Three-index conditions on a few orbitals: HMgNH, (5e, 6o)

The model geometry is planar Cs, with these bond lengths in Å: Mg–N 1.89; N–H1 1.00; Mg–H2 1.69. Angles: N–Mg–H2 180°, H1–N–Mg 162°. H is the Coulomb Hamiltonian of 5 electrons in the 6 natural orbitals of a ²A″ CASSCF/cc-pVDZ solution, with 8 inner orbitals (7 a′, 1 a″) kept full. This finite model is defined by its integrals in double precision, and its lower bounds say nothing about the continuum.

Orbitals (Cs labels; main atomic weights; outer means beyond the valence shells):
1 (a′): σ(N–H1); N 2p 58%, H1 1s 35%
2 (a′): on N; N 2p 76%, N 2s 13%
3 (a″): N 2pπ
4 (a′): partly outer
5 (a′): σ*(N–H1); H1 1s 48%, N 2p 27%, non-valence 10%
6 (a″): outer N p

The determinant Φ with occupations |221000⟩ and unpaired spins up lies at −255.1612 hartree. E is H's lowest doublet eigenvalue, in millihartree (mEh) from there, and −E will be called the correlation energy. On which orbitals must T1 and T2′ be imposed to mend the DQG lower bound?

Energy bounds are rounded outwards (lower ones down, upper ones up). The gaps and percentages that follow come from the printed numbers.

⟨H⟩ is linear in the one- and two-electron density matrices (the moments), so its minimum under conditions that every state obeys is a lower bound, here certified in interval arithmetic. The minimizing moments are called the optimum. With annihilators a, occupations n = a†a and their total N, ⟨B†B⟩ ≥ 0 for any linear combination B of monomials aa (D), a†a† (Q) or a†a (G). For aaa (T1) or a†aa (T2), the three-electron terms cancel in ⟨B†B + BB†⟩ ≥ 0. T2′ is ⟨B†B + CC†⟩ ≥ 0, where C is of type a†aa and B adds single annihilators to it. With S_z = S = 1/2, the sum rules are ⟨X(N↑ − 3)⟩ = ⟨X(N↓ − 2)⟩ = ⟨XS₊⟩ = 0 for X = 1 or a†a.

Full CI (102 ²A″ functions) gives a state Ψ with the leading weights |221000⟩ 0.972, |201200⟩ 0.0069, |021020⟩ 0.0057, |111110⟩ 0.0046, |210101⟩ 0.0042, |120011⟩ 0.0026 and occupations 1.978, 1.974, 0.993, 0.026, 0.022, 0.008. Ψ proves E ≤ −58.0360 and is numerically exact, so a lower bound's gap to that is its own slack. DQG gives E ≥ −60.53 in 0.2 s, a gap of 2.494 mEh, or 4.3% of the correlation energy.

Restricted to k orbitals, T1 and T2′ are matrices with one row for each operator, or C(2k,3) + 2k C(2k,2) + 2k rows. The DQG optimum, with (uncertified) occupations 1.976, 1.970, 0.995, 0.027, 0.023, 0.009, violates them by over 10⁻⁵ on 3 of the 15 pairs, 12 of the 20 triples and 15 of the 15 quadruples of orbitals. An eigenvalue is the least value of a condition's mean square over B with coefficients of norm 1. Each line below adds the conditions on one of the most violated sets to DQG, or on all sets of a size at once, as separate matrices.
orbitals | rows | lowest eigenvalue | E ≥ | DQG gap closed
{3,6} | 32 | −0.00011 | −60.53 | 0%
{2,4} | 32 | −0.00002 | −60.53 | 0%
{2,4,5} | 116 | −0.00099 | −60.50 | 1.2%
{1,4,5} | 116 | −0.00084 | −60.46 | 2.8%
{1,2,5} | 116 | −0.00065 | −60.45 | 3.2%
{1,2,4,5} | 288 | −0.0033 | −59.613 | 37%
{2,3,4,6} | 288 | −0.0015 | −60.29 | 9.6%
{1,3,5,6} | 288 | −0.0013 | −60.36 | 6.8%
{1,2,3,6} | 288 | −0.0012 | −60.40 | 5.2%
all pairs | 480 | – | −60.53 | 0%
all triples | 2320 | – | −60.33 | 8.0%
all quadruples | 4320 | – | −59.270 | 51%

Now grow the best of those quadruples, 1 [σ(N–H1)], 2 [on N], 4 [partly outer] and 5 [σ*(N–H1)], by adding each time the orbital that exposes the lowest eigenvalue. The DQG optimum violates T1 on the set. Take B₁ = a₅↓a₄↓a₂↑ and B₂ = a₅↓a₅↑a₁↓ (braces are anticommutators).
rounded mean of | Ψ | DQG
{B₁†, B₁} = n₂↑n₄↓n₅↓ + (1−n₂↑)(1−n₄↓)(1−n₅↓) = 1 − n₂↑ − n₄↓ − n₅↓ + n₂↑n₄↓ + n₂↑n₅↓ + n₄↓n₅↓ | 0.0032 | 0.0022
{B₂†, B₂} = n₁↓n₅↑n₅↓ + (1−n₁↓)(1−n₅↑)(1−n₅↓) | 0.0005 | 0.0000
{B₁†, B₂} = [n₅↓ + (1−n₅↓)]a†₂↑a†₄↓a₅↑a₁↓ = a†₂↑a†₄↓a₅↑a₁↓ | 0.0007 | 0.0018
In the last column B₂ has a mean square of about zero, which by Cauchy–Schwarz leaves no room for such a cross term. For B = B₁ − B₂, ⟨B†B + BB†⟩ = 0.0022 + 0.0000 − 2×0.0018 = −0.0014, against 0.0023 in Ψ.
The DQG optimum violates T2′ on the set. Take B₁ = a†₁↓a₂↑a₁↑ and B₂ = a†₄↓a₅↑a₁↑.
rounded mean of | Ψ | DQG
{B₁†, B₁} = n₁↑(1−n₁↓)n₂↑ + (1−n₁↑)n₁↓(1−n₂↑) = n₁↓ − n₁↑n₁↓ + n₁↑n₂↑ − n₁↓n₂↑ | 0.0036 | 0.0022
{B₂†, B₂} = n₁↑(1−n₄↓)n₅↑ + (1−n₁↑)n₄↓(1−n₅↑) | 0.0011 | 0.0002
{B₁†, B₂} = [n₁↑ + (1−n₁↑)]a†₂↑a†₄↓a₅↑a₁↓ = a†₂↑a†₄↓a₅↑a₁↓ | 0.0007 | 0.0018
In the last column the cross term's size exceeds the Cauchy–Schwarz limit √(0.0022×0.0002) = 0.0007. For B = B₁ − B₂, ⟨B†B + BB†⟩ = 0.0022 + 0.0002 − 2×0.0018 = −0.0012, against 0.0033 in Ψ. With 288 rows on {1,2,4,5} (0.5 s), E ≥ −59.613: 37% of the DQG gap is closed.

Adding orbital 3 or 6 would expose an eigenvalue of −0.00084 or −0.00025, so 3 [N 2pπ] is next. The previous optimum violates T1 on the enlarged set. Take B₁ = a₅↑a₃↓a₃↑, B₂ = a₅↑a₄↓a₁↑ and B₃ = a₅↓a₅↑a₁↑.
rounded mean of | Ψ | optimum
{B₁†, B₁} = n₃↑n₃↓n₅↑ + (1−n₃↑)(1−n₃↓)(1−n₅↑) = 1 − n₃↑ − n₃↓ − n₅↑ + n₃↑n₃↓ + n₃↑n₅↑ + n₃↓n₅↑ | 0.006024 | 0.005624
{B₂†, B₂} = n₁↑n₄↓n₅↑ + (1−n₁↑)(1−n₄↓)(1−n₅↑) | 0.000995 | 0.001250
{B₃†, B₃} = n₁↑n₅↑n₅↓ + (1−n₁↑)(1−n₅↑)(1−n₅↓) | 0.000455 | 0.000378
{B₁†, B₂} = [n₅↑ + (1−n₅↑)]a†₃↑a†₃↓a₄↓a₁↑ = a†₃↑a†₃↓a₄↓a₁↑ | 0.000174 | 0.000803
{B₁†, B₃} = −[n₅↑ + (1−n₅↑)]a†₃↑a†₃↓a₅↓a₁↑ = −a†₃↑a†₃↓a₅↓a₁↑ | −0.000121 | −0.000398
{B₂†, B₃} = −[n₁↑n₅↑ − (1−n₁↑)(1−n₅↑)]a†₄↓a₅↓ = (1 − n₁↑ − n₅↑)a†₄↓a₅↓ | 0.000562 | 0.000621
For B = B₁ − 3B₂ + 5B₃, the last column gives ⟨B†B + BB†⟩ = 0.005624 + 9×0.001250 + 25×0.000378 − 6×0.000803 − 10×0.000398 − 30×0.000621 = −0.001104, against 0.007240 in Ψ.
The previous optimum violates T2′ on the enlarged set. Take B₁ = a†₃↓a₃↑a₁↑, B₂ = a†₂↓a₅↑a₁↑ and B₃ = a†₁↓a₅↑a₁↑.
rounded mean of | Ψ | optimum
{B₁†, B₁} = n₁↑n₃↑(1−n₃↓) + (1−n₁↑)(1−n₃↑)n₃↓ = n₃↓ + n₁↑n₃↑ − n₁↑n₃↓ − n₃↑n₃↓ | 0.98212 | 0.98192
{B₂†, B₂} = n₁↑(1−n₂↓)n₅↑ + (1−n₁↑)n₂↓(1−n₅↑) | 0.00097 | 0.00105
{B₃†, B₃} = n₁↑(1−n₁↓)n₅↑ + (1−n₁↑)n₁↓(1−n₅↑) | 0.00102 | 0.00100
{B₁†, B₂} = −[n₁↑ + (1−n₁↑)]a†₂↓a†₃↑a₅↑a₃↓ = −a†₂↓a†₃↑a₅↑a₃↓ | −0.00335 | −0.00533
{B₁†, B₃} = −[n₁↑ + (1−n₁↑)]a†₁↓a†₃↑a₅↑a₃↓ = −a†₁↓a†₃↑a₅↑a₃↓ | −0.02153 | −0.02580
{B₂†, B₃} = −[n₁↑n₅↑ − (1−n₁↑)(1−n₅↑)]a†₁↓a₂↓ = (1 − n₁↑ − n₅↑)a†₁↓a₂↓ | −0.00051 | −0.00072
For B = B₁ + 16B₂ + 24B₃, the last column gives ⟨B†B + BB†⟩ = 0.98192 + 256×0.00105 + 576×0.00100 − 32×0.00533 − 48×0.02580 − 768×0.00072 = −0.13520, against 0.28564 in Ψ. With 580 rows on {1,2,3,4,5} (1.2 s), E ≥ −59.409: 45% of the DQG gap is closed.

Orbital 6 [outer N p] comes last. The previous optimum violates T1 on the enlarged set. Take B₁ = a₄↑a₃↑a₁↑ and B₂ = a₆↑a₂↑a₁↑.
rounded mean of | Ψ | optimum
{B₁†, B₁} = n₁↑n₃↑n₄↑ + (1−n₁↑)(1−n₃↑)(1−n₄↑) = 1 − n₁↑ − n₃↑ − n₄↑ + n₁↑n₃↑ + n₁↑n₄↑ + n₃↑n₄↑ | 0.0097 | 0.0103
{B₂†, B₂} = n₁↑n₂↑n₆↑ + (1−n₁↑)(1−n₂↑)(1−n₆↑) | 0.0052 | 0.0042
{B₁†, B₂} = [n₁↑ + (1−n₁↑)]a†₃↑a†₄↑a₆↑a₂↑ = a†₃↑a†₄↑a₆↑a₂↑ | 0.0068 | 0.0070
In the last column the cross term's size exceeds the Cauchy–Schwarz limit √(0.0103×0.0042) = 0.0066. For B = 2B₁ − 3B₂, ⟨B†B + BB†⟩ = 4×0.0103 + 9×0.0042 − 12×0.0070 = −0.0050, against 0.0040 in Ψ.
The previous optimum violates T2′ on the enlarged set. Take B₁ = a†₃↑a₅↑a₂↑, B₂ = a†₃↑a₄↑a₁↑ and B₃ = a†₆↑a₅↑a₄↑.
rounded mean of | Ψ | optimum
{B₁†, B₁} = n₂↑(1−n₃↑)n₅↑ + (1−n₂↑)n₃↑(1−n₅↑) = n₃↑ − n₂↑n₃↑ + n₂↑n₅↑ − n₃↑n₅↑ | 0.01055 | 0.01084
{B₂†, B₂} = n₁↑(1−n₃↑)n₄↑ + (1−n₁↑)n₃↑(1−n₄↑) | 0.01001 | 0.01046
{B₃†, B₃} = n₄↑n₅↑(1−n₆↑) + (1−n₄↑)(1−n₅↑)n₆↑ | 0.00554 | 0.00442
{B₁†, B₂} = [(1−n₃↑) + n₃↑]a†₂↑a†₅↑a₄↑a₁↑ = a†₂↑a†₅↑a₄↑a₁↑ | −0.00756 | −0.00811
{B₁†, B₃} = [n₅↑ + (1−n₅↑)]a†₂↑a†₆↑a₄↑a₃↑ = a†₂↑a†₆↑a₄↑a₃↑ | 0.00682 | 0.00705
{B₂†, B₃} = −[n₄↑ + (1−n₄↑)]a†₁↑a†₆↑a₅↑a₃↑ = −a†₁↑a†₆↑a₅↑a₃↑ | −0.00616 | −0.00648
For B = B₁ − B₂ − 3B₃, the last column gives ⟨B†B + BB†⟩ = 0.01084 + 0.01046 + 9×0.00442 + 2×0.00811 − 6×0.00705 − 6×0.00648 = −0.00388, against 0.00766 in Ψ. With 1,024 rows on {1,2,3,4,5,6} (3.1 s), E ≥ −58.1474: 96% of the DQG gap is closed, and 0.1114 mEh (0.19% of the correlation energy) is left.

Leaving one orbital out loses part of the full gain, from DQG to T1 and T2′ on all orbitals:
orbital | occupation in Ψ | E ≥ | share of the full gain lost
1 [σ(N–H1)] | 1.978 | −59.923 | 75%
2 [on N] | 1.974 | −59.862 | 72%
3 [N 2pπ] | 0.993 | −59.474 | 56%
4 [partly outer] | 0.026 | −59.893 | 73%
5 [σ*(N–H1)] | 0.022 | −59.928 | 75%
6 [outer N p] | 0.008 | −59.409 | 53%